Temple and Schur bounds for Ni₃ as a triangle

All 3 sites are Ni²⁺ (s = 1). H = Σ J Sᵢ·Sⱼ over 3 bonds (model values, cm⁻¹):
J = 14 on 2–3
J = 10 on 1–2
J = 8 on 1–3
Bound E(S), the lowest energy of total spin S, and find the ground state's spin.

Bounds are rounded outwards (lower ones down, upper ones up), and the squared elements w and the terms of Schur's sum are rounded up. Errors and differences come from the printed numbers.

With S(…) summing spins, H is H₀ = 14 S₂·S₃ + 8 S₁·S(2,3) plus V = 2 S₁·S₂. If S(2,3) has spin a, H₀ has Kambe's levels ε = 3 a(a+1) + 4 S(S+1) − 36. Also 2 S₁·S₂ ≥ −2×1×(1 + 1) = −4.

By Weyl, a sector's nth level is at least its nth ε − 4; ρ is this bound for n = 2. Its first Kambe state has ⟨H⟩ = η ≥ E, where each bond of V adds J × projection factors × the dot product of the groups it joins. V's squared elements w to other states follow from 6j symbols, and only nonzero ones are listed. Temple gives E ≥ η − Σw/(ρ − η) if η < ρ. The Schur complement gives E ≥ L if L < ρ and Σ w/(ε − 4 − L) ≤ η − L.

S = 1, 3 multiplets: a = 0 at ε = −28, 1 at −22, 2 at −10.
  η = −28 + 0 = −28, and ρ = −26.
  To a = 1 at −22: w = 2²×4/3 < 5.334
  Temple: E ≥ −28 − 5.334/2 ≥ −30.667.
  Schur: L = −29.517 works, as 5.334/3.517 ≤ 1.5167 ≤ 1.517.

S = 0, 1 multiplet: a = 1 at ε = −30.
  η = −30 + 2×(1/2)×(−2) = −32, which is E.

Diagonalization certifies −28.91752 ≤ E(1) ≤ −28.91751. Errors from that upper end, relative to η − E ≈ −28 + 28.91751 = 0.91751, with Schur and Ritz keeping the lowest Kambe states exactly:
  Weyl: ≥ −32 (336%)
  Temple: ≥ −30.667 (191%)
  1 state: ≥ −29.517 (65%), ≤ −28 (100%)
  2 states: ≥ −28.91848 (0.11%), ≤ −28.903 (1.6%)

For other spins Weyl gives E(2) ≥ −10 from a = 1, E(3) ≥ 26 from a = 2. So S = 0 is lowest, by between −28.91752 + 32 = 3.08248 and −28.91751 + 32 = 3.08249 cm⁻¹.